Five particles on a line with contact forces, of masses 1, 1, 1, 9 and 9

In the 1D continuum (ħ = 1), five particles with masses 1, 1, 1, 9 and 9 have
H = p₁²/2 + p₂²/2 + p₃²/2 + p₄²/18 + p₅²/18 + δ(x₁₂) + δ(x₁₃) − δ(x₁₄) − δ(x₁₅) + δ(x₂₃) − δ(x₂₄) − δ(x₂₅) − δ(x₃₄) − δ(x₃₅).
E is the bottom of the spectrum at zero total momentum, with no exchange symmetry imposed. Here xᵢⱼ = xᵢ − xⱼ.

Final and intermediate bounds are rounded outwards (lower ones down, upper ones up). Percentage gaps come from the printed bounds.

1. Pairs. If the momentum k is conjugate to a separation x, the lowest level of ak² − gδ(x) is −g²/(4a). A sum of such terms is at least the sum of their minima, and repulsions can be dropped. If each particle splits its kinetic energy equally among its attractive pairs, they get a = 29/108, 29/108, 29/108, 29/108, 29/108, 29/108, and E ≥ −(6/(29/108))/4 = −162/29 ≥ −5.587.

2. Local energy. The kinks of ψ = exp(−0.1(−5|x₁₂| − 5|x₁₃| + 9|x₁₄| + 9|x₁₅| − 5|x₂₃| + 9|x₂₄| + 9|x₂₅| + 9|x₃₄| + 9|x₃₅|)) cancel every δ. With the particles in a given order, ψ decays along each gap at a rate that sums the coefficients across it. Let Q = Σ (change of rate at a particle)²/(its mass). With rates in units of 0.1, Hψ/ψ = −0.005Q. Up to symmetry, with relative multiplicities marked ×, the orders are
12345 (×2): rates 8, 26, 54, 27; Q = 8² + 18² + 28² + 27²/9 + 27²/9 = 1334
12435 (×2): rates 8, 26, 17, 27; Q = 8² + 18² + 9²/9 + 10² + 27²/9 = 578
12453 (×2): rates 8, 26, 17, 8; Q = 8² + 18² + 9²/9 + 9²/9 + 8² = 470
14235 (×2): rates 8, 17, 17, 27; Q = 8² + 9²/9 + 10² + 27²/9 = 254
14253: rates 8, 17, 17, 8; Q = 8² + 9²/9 + 9²/9 + 8² = 146
41235: rates 27, 17, 17, 27; Q = 27²/9 + 10² + 10² + 27²/9 = 362
By Barta's inequality the worst order, 12345, gives E ≥ −0.005·1334 = −6.67.

3. The same ψ as a trial state. An order's weight is its relative multiplicity (1 unless marked) over the product of its rates:
Σ weights = 2/303264 + 2/95472 + 2/28288 + 2/62424 + 1/18496 + 1/210681 ≤ 0.00018910,
Σ weights·Q = 2668/303264 + 1156/95472 + 940/28288 + 508/62424 + 146/18496 + 362/210681 ≥ 0.071885,
so E ≤ −0.005·0.071885/0.00018910 ≤ −1.900.

Result: −5.587 ≤ E ≤ −1.900. Relative to the trial state's total binding, 1.900, the gaps are 194% (equal shares) and 251% (local energy). Orders equivalent to 12345 hold 3.5% of ψ², and those equivalent to 12453, with the largest weight, hold 37.4%.

The same argument bounds each pair of fragments. Their largest Q (0 for one without attraction) add up to one of these values, each shown for one split:
2345 and 1: 13² + 23² + 18²/9 + 18²/9 = 770
1235 and 4: 1² + 9² + 19² + 27²/9 = 524
345 and 12: 18² + 9²/9 + 9²/9 = 342
235 and 14: 4² + 14² + 18²/9 + 9² + 9²/9 = 338
123 and 45: 0
So the break-up threshold is at least −0.005·770 = −3.85, which is too low for −1.900 to prove binding.